Proving Temple's hypothesis for ¹Σ⁺ and ³Σ⁺ in two electrons on three charges 1/2 (line with spacings R and 5R/4, R = 2.5 bohr)

Two electrons move in the continuum around fixed point charges: X(1), X(2) and X(3) lie on a line in that order, with spacings R and 5R/4, where R = 2.5. In atomic units Ĥ = h₁ + h₂ + 1/r₁₂, with h = −∇²/2 − (1/2)/r_X(1) − (1/2)/r_X(2) − (1/2)/r_X(3). Energies omit the Coulomb energy among the centres, (1/4)/2.5 + (1/4)/3.125 + (1/4)/5.625 ≈ 0.224. The point group is C∞v, of whose rotations about the z axis only multiples of 45° are used to sort the states. In each of the sectors ¹Σ⁺ (totally symmetric) and ³Σ⁺, the levels are E₀ ≤ E₁ ≤ …, with each multiplet counted once. How much repulsion must a bound on E₁ keep for Temple's inequality to bound E₀?

Bounds are rounded outwards (lower ones and ρ down, upper ones up). Gaps and widths come from the printed numbers, and the gaps are rounded up.

For a normalized ψ of K symmetrized correlated Gaussians, λ = ⟨Ĥ⟩ is an upper bound and r = (Ĥ − λ)ψ is the residual. If λ < ρ ≤ E₁, then (Ĥ − E₀)(Ĥ − ρ) ≥ 0, which gives Temple's E₀ ≥ λ − ‖r‖²/(ρ − λ). Even with half its kinetic energy, h is certified to stay above −0.64. So with T the electrons' kinetic energy and any s > 0, Ĥ + c ≥ (T + s)/2 for c = 1.28 + s/2. Dividing the product by Ĥ + c discounts the residual's short wavelengths, and gives the weighted bound E₀ ≥ λ − μ(ρ + c)/(ρ − λ) for a certified μ ≥ 2⟨r|(T + s)⁻¹|r⟩. Both norms are rounded up far enough to cover the rounding of λ.

The states of h below −0.054 are counted by the eigenvalues above 1 of its Birman–Schwinger kernel. Expanding that in 1518 Sturmians, with a bound on the rest, shows that eigenvalue number 31 is at most 0.963, so there are only 30: 10×σ + 6×π + 3×δ + φ. Gaussian orbitals |i⟩ approximate those, and 5×σ + 3×π + δ more allow for correlation. Bounds on their residuals prove h ≥ Σ eᵢ|i⟩⟨i| − 0.054(1 − P), where P projects on all 43. These are the main ones used below, with their radius about the centre of charge, their mean inverse distance from each kind of centre (which shows where they sit) and their e:

orbital | √⟨r²⟩ | ⟨1/r_X(1)⟩ | ⟨1/r_X(2)⟩ | ⟨1/r_X(3)⟩ | e
1σ | 2.62 | 0.44 | 0.59 | 0.33 | −0.4694
2σ | 3.83 | 0.38 | 0.32 | 0.46 | −0.3230
3σ | 5.90 | 0.25 | 0.32 | 0.23 | −0.1914
4σ | 6.6 | 0.22 | 0.19 | 0.22 | −0.1501
5σ | 9.1 | 0.15 | 0.15 | 0.17 | −0.1278
6σ | 12 | 0.12 | 0.14 | 0.11 | −0.0953
7σ | 14 | 0.11 | 0.10 | 0.11 | −0.0798
8σ | 12 | 0.10 | 0.10 | 0.10 | −0.0742

Without repulsion a configuration has its bare energy, the sum of its e. A state with an electron outside P is only known to lie above −0.4694 − 0.054 = −0.5234, a ceiling on every bound from these orbitals. Bazley's projection restores part of the repulsion: by Cauchy–Schwarz, 1/r₁₂ is at least the operator that is (Q r₁₂ Q)⁻¹ on a set Q of configurations and 0 elsewhere, so that replacement lowers every level. A bound is set either by an eigenvalue of the matrix inside Q or by something left outside. Q starts from the lowest two configurations. Each later step adds the lowest one outside if that holds the bound down, and otherwise the one that gains most at that step. The first few give a certificate: with their bare energies D on a diagonal and a rounded matrix M ≥ Q r₁₂ Q, completing squares in D + M⁻¹ − x leaves as many negative ones as there are eigenvalues below x. That is done with the exact M⁻¹ and shown rounded, without terms under 0.0005, and rounding M and x can leave it a little below the table's row for the same configurations. The conclusions use each table's last row, and not these short certificates. Each table also shows how far below λ the two bounds on E₀ fall with that ρ, rounded up.

¹Σ⁺ has 15·16/2 (σ⊗σ) + 9·10/2 (π⊗π) + 4·5/2 (δ⊗δ) + 1·2/2 (φ⊗φ) = 176 configurations. With K = 256 (39 s), λ = −0.63178121, ‖r‖² = 0.00105, s = 0.2, c = 1.38 and μ = 9.04×10⁻⁷.

added to Q | its bare energy | ρ set by | ρ | ρ − λ | Temple gap | weighted gap
nothing |  | 1σ 2σ | −0.793 | −0.16121879 | no bound | no bound
(1σ)² | −0.4694 − 0.4694 = −0.9388 | 1σ 3σ | −0.661 | −0.02921879 | no bound | no bound
1σ 2σ | −0.4694 − 0.3230 = −0.7924 | (2σ)² | −0.646 | −0.01421879 | no bound | no bound
1σ 3σ | −0.4694 − 0.1914 = −0.6608 | Q's matrix | −0.642 | −0.01021879 | no bound | no bound
(2σ)² | −0.3230 − 0.3230 = −0.6460 | 1σ 4σ | −0.620 | 0.01178121 | 0.0892 | 0.00005832
1σ 4σ | −0.4694 − 0.1501 = −0.6195 | 1σ 5σ | −0.598 | 0.03378121 | 0.0311 | 0.00002093
1σ 5σ | −0.4694 − 0.1278 = −0.5972 | 1σ 6σ | −0.565 | 0.06678121 | 0.0158 | 0.00001104
all 176 |  | ceiling | −0.524 | 0.10778121 | 0.00975 | 0.00000718

In this order it takes four configurations to lift ρ above λ. For the first four, with x = −0.51:

rows of M | rows of M⁻¹, to four decimals | diagonal of D + M⁻¹ − x
3.34  −0.24  −0.96  0.74 | 0.3224  0.0144  0.0465  −0.0390 | −0.1064
−0.24  3.57  0.30  −0.31 | 0.0144  0.2831  −0.0100  0.0140 | 0.0007
−0.96  0.30  5.71  −1.02 | 0.0465  −0.0100  0.1893  0.0325 | 0.0385
0.74  −0.31  −1.02  4.79 | −0.0390  0.0140  0.0325  0.2226 | 0.0866

The quadratic form is about −0.106(v₁ − 0.135v₂ − 0.437v₃ + 0.366v₄)² + 0.101(v₄ + 0.086v₂ + 0.153v₃)² + 0.0564(v₃ − 0.089v₂)² + 0.0015v₂². Outside Q nothing is below 1σ 4σ at −0.6195, so E₁ ≥ −0.6195.

³Σ⁺ has 15·14/2 (σ⊗σ) + 9·8/2 (π⊗π) + 4·3/2 (δ⊗δ) = 147 configurations. With K = 256 (41 s), λ = −0.5860918, ‖r‖² = 0.000904, s = 0.2, c = 1.38 and μ = 8.57×10⁻⁷.

added to Q | its bare energy | ρ set by | ρ | ρ − λ | Temple gap | weighted gap
nothing |  | 1σ 3σ | −0.661 | −0.0749082 | no bound | no bound
1σ 2σ | −0.4694 − 0.3230 = −0.7924 | 1σ 4σ | −0.620 | −0.0339082 | no bound | no bound
1σ 3σ | −0.4694 − 0.1914 = −0.6608 | 1σ 5σ | −0.598 | −0.0119082 | no bound | no bound
1σ 4σ | −0.4694 − 0.1501 = −0.6195 | Q's matrix | −0.595 | −0.0089082 | no bound | no bound
1σ 5σ | −0.4694 − 0.1278 = −0.5972 | 1σ 6σ | −0.565 | 0.0210918 | 0.0429 | 0.0000332
1σ 6σ | −0.4694 − 0.0953 = −0.5647 | 1σ 7σ | −0.550 | 0.0360918 | 0.0251 | 0.0000198
1σ 7σ | −0.4694 − 0.0798 = −0.5492 | 1σ 8σ | −0.544 | 0.0420918 | 0.0215 | 0.0000171
all 147 |  | ceiling | −0.524 | 0.0620918 | 0.0146 | 0.0000119

In this order it takes four configurations to lift ρ above λ. For the first four, with x = −0.502:

rows of M | rows of M⁻¹, to four decimals | diagonal of D + M⁻¹ − x
5.05  −0.16  −0.09  −0.75 | 0.2007  0.0052  0.0033  0.0167 | −0.0897
−0.16  5.99  −0.66  0.19 | 0.0052  0.1690  0.0168  −0.0031 | 0.0102
−0.09  −0.66  6.65  −0.02 | 0.0033  0.0168  0.1521  0.0003 | 0.0346
−0.75  0.19  −0.02  8.94 | 0.0167  −0.0031  0.0003  0.1133 | 0.0181

The quadratic form is about −0.0897(v₁ − 0.058v₂ − 0.037v₃ − 0.187v₄)² + 0.0347(v₃ + 0.491v₂ + 0.025v₄)² + 0.0212(v₄ − 0.121v₂)² + 0.0019v₂². Outside Q nothing is below 1σ 6σ at −0.5647, so E₁ ≥ −0.5647.

Below, E₀ is enclosed by λ and the smallest gap. Separate Ritz calculations bound E₁ from above. The width of E₀'s enclosure is given relative to the ionization energy (the ion's ground energy, from a separate trial function, less this level's upper bound: −0.469 + 0.631 = 0.162 for ¹Σ⁺, −0.469 + 0.586 = 0.117 for ³Σ⁺).

sector | leading configurations of E₀ → E₁ (uncertified) | E₀ | width | E₁ | E₁ − E₀
¹Σ⁺ | (1σ)² (75%) → not identified | [−0.63178839, −0.63178121] | 0.0044% | [−0.524, −0.515] | [0.107, 0.117]
³Σ⁺ | 1σ 2σ (91%) → not identified | [−0.5861037, −0.5860918] | 0.010% | [−0.524, −0.507] | [0.062, 0.080]

The lowest triplet is ³Σ⁺, as the same methods give at least −0.5234 in every other sector.